Sharing the field among bonds: the XYZ model in a field on a star with five arms

Each site has a spin ½ with Pauli matrices X, Y, Z, and a string is a product of these. Enclose the lowest eigenvalue E₀ of
  (a) H = 3X₁X₂ − Y₁Y₂ + 2Z₁Z₂ + 3X₁X₃ − Y₁Y₃ + 2Z₁Z₃ + 3X₁X₄ − Y₁Y₄ + 2Z₁Z₄ − 5X₁X₅ − Y₁Y₅ − 5X₁X₆ − Y₁Y₆ − 8Z₁ − 6Z₂ − 6Z₃ − 6Z₄ − 4Z₅ − 4Z₆
  (b) H = −4X₁X₂ + Y₁Y₂ − 4X₁X₃ + Y₁Y₃ + 2X₁X₄ − Y₁Y₄ + 4X₁X₅ − Y₁Y₅ − 4X₁X₆ + Y₁Y₆ − 8Z₁ − 4Z₂ − 4Z₃ − 8Z₄ − Z₅ − 4Z₆
  (c) H = −2X₁X₂ − Z₁Z₂ − 2X₁X₃ − Z₁Z₃ − 2X₁X₄ − Z₁Z₄ − 2X₁X₅ − Z₁Z₅ − 2X₁X₆ − Z₁Z₆ − 8Z₁ − 8Z₂ − 8Z₃ − 8Z₄ − 8Z₅ − 8Z₆

Bounds are rounded outwards (lower ones down, upper ones up). Percentages come from the rounded numbers as printed.

(a) Giving each term its own lowest eigenvalue, E₀ ≥ −64. On one bond, ZZ = q = ±1 is conserved, so YY = −qXX and the second Z is q times the first. That leaves two anticommuting strings, so xXX + yYY + zZZ with fields −b and −b′ has the lowest level qz − √((x − qy)² + (b + qb′)²), listed below for q = 1 and then −1. Each site's field may be divided among its bonds so as to raise the total. Split H into the left sides of
  3X₁X₂ − Y₁Y₂ + 2Z₁Z₂ − 2Z₁ − 6Z₂ ≥ min(2 − √(4² + 8²), −2 − √(2² + 4²)) = 2 − 4√5
  3X₁X₃ − Y₁Y₃ + 2Z₁Z₃ − (3/2)Z₁ − 6Z₃ ≥ min(2 − √(4² + (15/2)²), −2 − √(2² + (9/2)²)) = −2 − √97/2
  3X₁X₄ − Y₁Y₄ + 2Z₁Z₄ − (3/2)Z₁ − 6Z₄ ≥ −2 − √97/2
  −5X₁X₅ − Y₁Y₅ − (3/2)Z₁ − 4Z₅ ≥ min(−√(4² + (11/2)²), −√(6² + (5/2)²)) = −√185/2
  −5X₁X₆ − Y₁Y₆ − (3/2)Z₁ − 4Z₆ ≥ −√185/2
So E₀ ≥ −2 − 4√5 − √97 − √185 ≥ −34.3947.

For an upper bound, take these blocks side by side (unnormalized, with Z = 1 on ↑):
  6|↑↑⟩ − 3|↑↓⟩ − 5|↓↑⟩ + 2|↓↓⟩ on sites 1 and 6, with ⟨X₁⟩ = −36/37, ⟨Y₁⟩ = 0, ⟨Z₁⟩ = 8/37, ⟨Z₆⟩ = 24/37, ⟨X₁X₆⟩ = 27/37, ⟨Y₁Y₆⟩ = 3/37
  4|↑⟩ + |↓⟩ on site 2, with ⟨X₂⟩ = 8/17, ⟨Y₂⟩ = 0, ⟨Z₂⟩ = 15/17
  4|↑⟩ + |↓⟩ on site 3, with ⟨X₃⟩ = 8/17, ⟨Y₃⟩ = 0, ⟨Z₃⟩ = 15/17
  4|↑⟩ + |↓⟩ on site 4, with ⟨X₄⟩ = 8/17, ⟨Y₄⟩ = 0, ⟨Z₄⟩ = 15/17
  2|↑⟩ − |↓⟩ on site 5, with ⟨X₅⟩ = −4/5, ⟨Y₅⟩ = 0, ⟨Z₅⟩ = 3/5
A term's mean is the product of its parts' means in the blocks. This gives ⟨H⟩ = 3·(−36/37)·(8/17) + 2·(8/37)·(15/17) + 3·(−36/37)·(8/17) + 2·(8/37)·(15/17) + 3·(−36/37)·(8/17) + 2·(8/37)·(15/17) − 5·(−36/37)·(−4/5) − 5·(27/37) − 3/37 − 8·(8/37) − 6·(15/17) − 6·(15/17) − 6·(15/17) − 4·(3/5) − 4·(24/37) ≤ −33.2044.

Hence −34.3947 ≤ E₀ ≤ −33.2044, a gap of 3.6% of the trial energy's depth below the spectrum's mean (at 0). Numerically (uncertified) E₀ ≈ −33.3675, so the lower bound has 86% of the slack.

(b) Term by term, E₀ ≥ −52. Split H into the left sides of
  −4X₁X₂ + Y₁Y₂ − Z₁ − 4Z₂ ≥ min(−√(5² + 5²), −√(3² + 3²)) = −5√2
  −4X₁X₃ + Y₁Y₃ − Z₁ − 4Z₃ ≥ −5√2
  2X₁X₄ − Y₁Y₄ − 8Z₄ ≥ min(−√(3² + 8²), −√(1² + 8²)) = −√73
  4X₁X₅ − Y₁Y₅ − (9/2)Z₁ − Z₅ ≥ min(−√(5² + (11/2)²), −√(3² + (7/2)²)) = −√221/2
  −4X₁X₆ + Y₁Y₆ − (3/2)Z₁ − 4Z₆ ≥ min(−√(5² + (11/2)²), −√(3² + (5/2)²)) = −√221/2
So E₀ ≥ −10√2 − √73 − √221 ≥ −37.5523.

For an upper bound, start from the state with Z₁ = Z₂ = Z₃ = Z₄ = Z₅ = Z₆ = 1. With c = cos θ and s = sin θ, U = exp(iθG/2) has U†PU = cP + i·sPG if P anticommutes with G. Apply U in turn for
  G = X₁Y₅, c₁ = 15/17, s₁ = 8/17
  G = X₁Y₆, c₂ = 12/13, s₂ = −5/13
  G = X₁Y₂, c₃ = 12/13, s₃ = −5/13
  G = X₁Y₃, c₄ = 12/13, s₄ = −5/13
Only products of the fixed strings have nonzero means in the starting state, so ⟨X₁X₂⟩ = −s₃ = 5/13, ⟨Y₁Y₂⟩ = c₁c₂s₃c₄ = −10800/37349, ⟨X₁X₃⟩ = −s₄ = 5/13, ⟨Y₁Y₃⟩ = c₁c₂c₃s₄ = −10800/37349, ⟨X₁X₄⟩ = ⟨Y₁Y₄⟩ = 0, ⟨X₁X₅⟩ = −s₁ = −8/17, ⟨Y₁Y₅⟩ = s₁c₂c₃c₄ = 13824/37349, ⟨X₁X₆⟩ = −s₂ = 5/13, ⟨Y₁Y₆⟩ = c₁s₂c₃c₄ = −10800/37349, ⟨Z₁⟩ = c₁c₂c₃c₄ = 25920/37349, ⟨Z₂⟩ = c₃ = 12/13, ⟨Z₃⟩ = c₄ = 12/13, ⟨Z₄⟩ = 1, ⟨Z₅⟩ = c₁ = 15/17, ⟨Z₆⟩ = c₂ = 12/13. This gives ⟨H⟩ = −4·(5/13) − 10800/37349 − 4·(5/13) − 10800/37349 + 4·(−8/17) − 13824/37349 − 4·(5/13) − 10800/37349 − 8·(25920/37349) − 4·(12/13) − 4·(12/13) − 8 − 15/17 − 4·(12/13) ≤ −33.2465.

Hence −37.5523 ≤ E₀ ≤ −33.2465, a gap of 13% of the trial energy's depth below the spectrum's mean (at 0). Numerically E₀ ≈ −33.7139, so the lower bound has 89% of the slack.

(c) Term by term, E₀ ≥ −63. Split H into the left sides of
  −2X₁X₂ − Z₁Z₂ − 2Z₁ − 8Z₂ ≥ min(−1 − √(2² + 10²), 1 − √(2² + 6²)) = −1 − 2√26
  −2X₁X₃ − Z₁Z₃ − (3/2)Z₁ − 8Z₃ ≥ min(−1 − √(2² + (19/2)²), 1 − √(2² + (13/2)²)) = −1 − √377/2
  −2X₁X₄ − Z₁Z₄ − (3/2)Z₁ − 8Z₄ ≥ −1 − √377/2
  −2X₁X₅ − Z₁Z₅ − (3/2)Z₁ − 8Z₅ ≥ −1 − √377/2
  −2X₁X₆ − Z₁Z₆ − (3/2)Z₁ − 8Z₆ ≥ −1 − √377/2
So E₀ ≥ −5 − 2√26 − 2√377 ≥ −54.0311.

For an upper bound, take the state with Z₁ = Z₂ = Z₃ = Z₄ = Z₅ = Z₆ = 1. Only products of the fixed strings have nonzero means, so ⟨X₁X₂⟩ = ⟨X₁X₃⟩ = ⟨X₁X₄⟩ = ⟨X₁X₅⟩ = ⟨X₁X₆⟩ = 0, ⟨Z₁Z₂⟩ = ⟨Z₁Z₃⟩ = ⟨Z₁Z₄⟩ = ⟨Z₁Z₅⟩ = ⟨Z₁Z₆⟩ = 1. This gives ⟨H⟩ = −1 − 1 − 1 − 1 − 1 − 8 − 8 − 8 − 8 − 8 − 8 = −53.

Hence −54.0311 ≤ E₀ ≤ −53, a gap of 1.9% of the trial energy's depth below the spectrum's mean (at 0). Numerically E₀ ≈ −53.5049, so the lower bound has 51% of the slack.